Ground state of a quantum tree with six Dirichlet ends

The wires are AB, BE, FG, IJ, BO of length 1; AC, EF, GI, CO, IO of length 2; CD, FH, AO, EO, GO of length 4. On each, the Hamiltonian is −d²/dx². At an end marked O, ψ = 0. At the vertices A to J, ψ is continuous and its outgoing slopes add up to zero. Bound the lowest level λ₁.

Bounds are rounded outwards (lower ones down, upper ones up), and the tabulated energies are rounded up. Gaps come from the printed bounds.

The total length is 35, and cutting CD, FH or IJ would isolate a part from O, so rearrangement onto an interval with one free end gives λ₁ ≥ π²/4900 ≥ 0.00201.

The torsion function w solves −w″ = 1. Its vertex values, named after the vertices, obey Σ(own − neighbour's)/ℓ = Σℓ/2, summed over a vertex's wires, of lengths ℓ:

7A − 4B − 2C = 14
−2A + 6B − 2E = 3
−2A + 5C − D = 16
−C + D = 8
−4B + 7E − 2F = 14
−2E + 7F − 4G − H = 14
−4F + 7G − 2I = 14
−F + H = 8
−G + 4I − 2J = 5
−2I + 2J = 1

So (A, B, C, D, E, F, G, H, I, J) = (2620, 2071, 3026, 5314, 3164, 4930, 4240, 7218, 2978, 3121)/286.

wire | ℓ | w, with x from the first end | maximum | ∫w | ∫w²
AB | 1 | 1310/143 − 203x/143 − x²/2 | 9.161 at A | 8.28 | 68.9
AC | 2 | 1310/143 + 489x/286 − x²/2 | 10.62 at x = 489/286 | 20.41 | 208.6
BE | 1 | 2071/286 + 618x/143 − x²/2 | 11.06 at E | 9.24 | 86.5
CD | 4 | 1513/143 + 4x − x²/2 | 18.58 at D | 63.66 | 1035.7
EF | 2 | 1582/143 + 1169x/286 − x²/2 | 17.24 at F | 28.97 | 426.0
FG | 1 | 2465/143 − 547x/286 − x²/2 | 17.24 at F | 16.11 | 260.2
FH | 4 | 2465/143 + 4x − x²/2 | 25.238 at H | 90.28 | 2060.6
GI | 2 | 2120/143 − 345x/286 − x²/2 | 14.83 at G | 25.90 | 338.8
IJ | 1 | 1489/143 + x − x²/2 | 10.91 at J | 10.75 | 115.5
AO | 4 | 1310/143 − 83x/286 − x²/2 | 9.161 at A | 23.66 | 169.3
BO | 1 | 2071/286 − 964x/143 − x²/2 | 7.241 at B | 3.70 | 18.1
CO | 2 | 1513/143 − 1227x/286 − x²/2 | 10.58 at C | 11.25 | 82.0
EO | 4 | 1582/143 − 219x/286 − x²/2 | 11.06 at E | 27.46 | 230.7
GO | 4 | 2120/143 − 244x/143 − x²/2 | 14.83 at G | 34.98 | 380.6
IO | 2 | 1489/143 − 1203x/286 − x²/2 | 10.41 at I | 11.08 | 79.5

For a positive function, the least value of −w″/w is a lower bound (Barta), so λ₁ ≥ 1/max w ≥ 0.03962. As a trial state, w gives λ₁ ≤ ∫w/∫w² ≈ 385.73/5561.0, at most 0.06937.

Grounding one more vertex (ψ = 0 there) gives a lowest level of at most λ₂. The new torsion function peaks at 23.60 for A, 645/29 for B, 24.52 for C, 24.94 for D, 93/5 for E, 653/37 for F, 17.97 for G, 18.20 for H, 21.21 for I and 22.82 for J. With F grounded it has A = 270/37, B = 329/74, C = 357/37, D = 653/37, E = 168/37, G = 10/3, H = 8, I = 14/3, J = 31/6 and peaks at D, so Barta gives λ₂ ≥ 0.0566.

The energy of w is 385.73/5561.0 ≈ 0.06936, and its variance is 35/5561.0 − 0.06936² ≈ 0.00148. Temple's inequality needs λ₂ above that energy, so 0.0566 is of no use with w. Each further step solves −v″ = w and replaces w by v. The table gives its energy and variance, and Temple's bound both with λ₂ ≥ 0.0566 and with λ₂ ≥ 0.0828, which an exact count of levels proves.

step | upper | variance | lower, with 0.0566 | with 0.0828 | smaller gap/upper | time so far
1 | 0.06937 | 0.00148 | no bound | no bound | – | <1 ms
2 | 0.06406 | 8.57×10⁻⁵ | no bound | 0.05948 | 7.1% | 2 ms
3 | 0.063153 | 2.02×10⁻⁵ | no bound | 0.06212 | 1.6% | 4 ms
4 | 0.062794 | 9.4×10⁻⁶ | no bound | 0.06232 | 0.75% | 7 ms

With the bound on λ₂ at 1.32 times the last energy, this converges slowly. On a wire of length ℓ, a solution of energy k² is fixed by its end values, which allows an exact count. The number of levels below k² is Σ⌊kℓ/π⌋ plus the number of negative Gaussian pivots of the vertex matrix with diagonal Σ cot kℓ and off-diagonals −1/sin kℓ.

Here every kℓ is below π, so only the pivots count.

k | pivots, A to J | count
0.2496 | 6.40, 9.21, 3.44, 0.233, 4.35, 5.40, 3.37, 0.146, 4.19, 0.011 | 0
0.2497 | 6.40, 9.20, 3.44, 0.232, 4.35, 5.40, 3.36, 0.145, 4.17, −0.0018 | 1

The count alone gives 0.062300 ≤ λ₁ ≤ 0.062351. The iteration's best lower bound is sharper, so in all 0.06232 ≤ λ₁ ≤ 0.062351.